From D towards DQG, one inequality at a time: H₃NS⁺, (7e, 5o)

The model geometry is C3v, with these bond lengths in Å: N–S 1.80; each N–H 1.03. Angle: H1–N–H2 108°. H is the Coulomb Hamiltonian of 7 electrons in the 5 natural orbitals of a ²A″ CASSCF/cc-pVDZ solution, with 9 inner orbitals (7 a′, 2 a″) kept full. This finite model is defined by its integrals in double precision, and its lower bounds say nothing about the continuum.

Orbitals (Cs labels; main atomic weights):
1 (a′): S 3p
2 (a′): S 3s
3 (a′): σ(N–S); N 2p 52%, S 3p 36%
4 (a″): S 3p
5 (a′): σ*(N–S); S 3p 59%, N 2p 25%

The determinant Φ with occupations |22210⟩ and unpaired spins up lies at −453.4271 hartree. E is H's lowest doublet eigenvalue, in millihartree (mEh) from there, and −E will be called the correlation energy. Starting from the D lower bound, how much does each short violated inequality of type Q or G buy?

Energy bounds are rounded outwards (lower ones down, upper ones up). The gaps and percentages that follow come from the printed numbers, and are rounded up where marked ≤.

⟨H⟩ is linear in the one- and two-electron density matrices (the moments), so its minimum under conditions that every state obeys is a lower bound, here certified in interval arithmetic. The minimizing moments are called the optimum. With annihilators a, occupations n = a†a and their total N, ⟨B†B⟩ ≥ 0 for any linear combination B of monomials aa (D), a†a† (Q) or a†a (G). With S_z = S = 1/2, the sum rules are ⟨X(N↑ − 4)⟩ = ⟨X(N↓ − 3)⟩ = ⟨XS₊⟩ = 0 for X = 1 or a†a.

Full CI (16 ²A″ functions) gives a state Ψ with the leading weights |22210⟩ 0.9819, |22012⟩ 0.0155, |20212⟩ 0.0008, |21211⟩ 0.0008, |22111⟩ 0.0007, |02212⟩ 0.0003 and occupations 1.999, 1.998, 1.968, 1.000, 0.035. Ψ proves E ≤ −23.5643 and is numerically exact, so a lower bound's gap to that is its own slack. D gives E ≥ −3013.2, a gap of 12687% of the correlation energy, and DQG gives E ≥ −23.5644 (≤ 0.00043%, in 0.08 s). Each step below finds a few monomials that expose a violation in the last optimum, imposes the condition on all their combinations (a small block of its matrix), and minimizes again. Progress is given as a share of the way from D to DQG. Moments are uncertified, and those of the D optimum include the occupations 0.009, 3.210, 3.460, 0.007, 0.313.

Step 1. The optimum violates G on orbitals 2 [S 3s] and 3 [σ(N–S)]. For B = a†₃↑a₂↑, B†B = n₂↑(1−n₃↑) = n₂↑ − n₂↑n₃↑ has the mean 0.016 in Ψ, but −3.620 in that optimum. Then E ≥ −2186.5, up by 826.7, and 28% of the way.

Step 2. The optimum violates G on orbitals 2 [S 3s] and 4 [S 3p]. For B = a†₂↑a₄↑, B†B = (1−n₂↑)n₄↑ = n₄↑ − n₂↑n₄↑ has the mean 0.001 in Ψ, but −1.362 in that optimum. Then E ≥ −2176.8, up by 9.7, and 28% of the way.

Step 3. The optimum violates G on orbitals 1 [S 3p] and 2 [S 3s]. For B = a†₂↑a₁↑, B†B = n₁↑(1−n₂↑) = n₁↑ − n₁↑n₂↑ has the mean 0.001 in Ψ, but −1.507 in that optimum. Then E ≥ −2107.1, up by 69.7, and 30% of the way.

Step 4. The optimum violates G on orbitals 2 [S 3s], 3 [σ(N–S)] and 5 [σ*(N–S)]. Take B₁ = a†₃↑a₂↓ and B₂ = a†₅↑a₂↓.
rounded mean of | Ψ | after step 3
B₁†B₁ = n₂↓(1−n₃↑) = n₂↓ − n₂↓n₃↑ | 0.016 | −0.526
B₂†B₂ = n₂↓(1−n₅↑) = n₂↓ − n₂↓n₅↑ | 0.982 | −0.738
B₁†B₂ = −n₂↓a†₅↑a₃↑ | 0.012 | −1.828
The last column's −0.738 for B₂ is already impossible, and the cross term makes it worse. For B = B₁ + B₂, ⟨B†B⟩ = −0.526 − 0.738 − 2×1.828 = −4.920, against 1.022 in Ψ. Then E ≥ −1966.3, up by 140.8, and 35% of the way.

Step 5. The optimum violates G on orbitals 2 [S 3s] and 3 [σ(N–S)]. Take B₁ = a†₃↓a₂↑ and B₂ = a†₂↓a₃↑.
rounded mean of | Ψ | after step 4
B₁†B₁ = n₂↑(1−n₃↓) = n₂↑ − n₂↑n₃↓ | 0.016 | −0.275
B₂†B₂ = (1−n₂↓)n₃↑ = n₃↑ − n₂↓n₃↑ | 0.001 | −0.283
B₁†B₂ = a†₂↑a₃↓a†₂↓a₃↑ = −a†₂↑a†₂↓a₃↓a₃↑ | −0.004 | 1.786
The last column's −0.283 for B₂ is already impossible, and the cross term makes it worse. For B = B₁ − B₂, ⟨B†B⟩ = −0.275 − 0.283 − 2×1.786 = −4.130, against 0.025 in Ψ. Then E ≥ −1707.2, up by 259.1, and 44% of the way.

Step 6. The optimum violates G on orbitals 2 [S 3s] and 5 [σ*(N–S)]. For B = a†₂↑a₅↑, B†B = (1−n₂↑)n₅↑ = n₅↑ − n₂↑n₅↑ has the mean 0.001 in Ψ, but −1.261 in that optimum. Then E ≥ −1581.6, up by 125.6, and 48% of the way.

Step 7. The optimum violates G on orbital 2 [S 3s]. For B = a†₂↓a₂↑, B†B = n₂↑(1−n₂↓) = n₂↑ − n₂↑n₂↓ has the mean 0.001 in Ψ, but −1.026 in that optimum. Then E ≥ −1438.8, up by 142.8, and 53% of the way.

Step 8. The optimum violates G on orbitals 3 [σ(N–S)] and 4 [S 3p]. For B = a†₃↑a₄↓, B†B = (1−n₃↑)n₄↓ = n₄↓ − n₃↑n₄↓ has the rounded mean 0.000 in Ψ, but −1.146 in that optimum. Then E ≥ −1434.9, up by 3.9, and 53% of the way.

Step 9. The optimum violates G on orbitals 1 [S 3p] and 3 [σ(N–S)]. For B = a†₃↑a₁↓, B†B = n₁↓(1−n₃↑) = n₁↓ − n₁↓n₃↑ has the mean 0.016 in Ψ, but −1.136 in that optimum. Then E ≥ −1412.0, up by 22.9, and 54% of the way.

Step 10. The optimum violates G on orbitals 2 [S 3s] and 3 [σ(N–S)]. Take B₁ = a†₃↑a₂↓ and B₂ = a†₃↑a₃↓.
rounded mean of | Ψ | after step 9
B₁†B₁ = n₂↓(1−n₃↑) = n₂↓ − n₂↓n₃↑ | 0.016 | 0.118
B₂†B₂ = (1−n₃↑)n₃↓ = n₃↓ − n₃↑n₃↓ | 0.000 | −0.249
B₁†B₂ = (1 − n₃↑)a†₂↓a₃↓ | 0.000 | 0.954
The last column's −0.249 for B₂ is already impossible, and the cross term makes it worse. For B = B₁ − B₂, ⟨B†B⟩ = 0.118 − 0.249 − 2×0.954 = −2.039, against 0.016 in Ψ. Then E ≥ −1343.5, up by 68.5, and 56% of the way.

Some later steps, taken in the same way:
step | type | the block's lowest eigenvalue | E ≥ | of the way | gap over −E
15 | G | −1.1 | −1018.2 | 67% | 4221%
20 | G | −0.63 | −859.0 | 72% | 3545%
30 | G | −0.66 | −619.7 | 80% | 2530%
40 | G | −0.48 | −503.4 | 84% | 2036%

At step 10, withdrawing the block of step 1, 2, 3, 4, 5, 6, 7, 8, 9 or 10 would cost 263.2, 476.9, 469.9, 70.4, 87.2, 170.0, 132.9, 24.5, 22.1 or 68.5 mEh. After step 40, the whole matrices still have an eigenvalue of −0.87 in Q and −1.8 in G.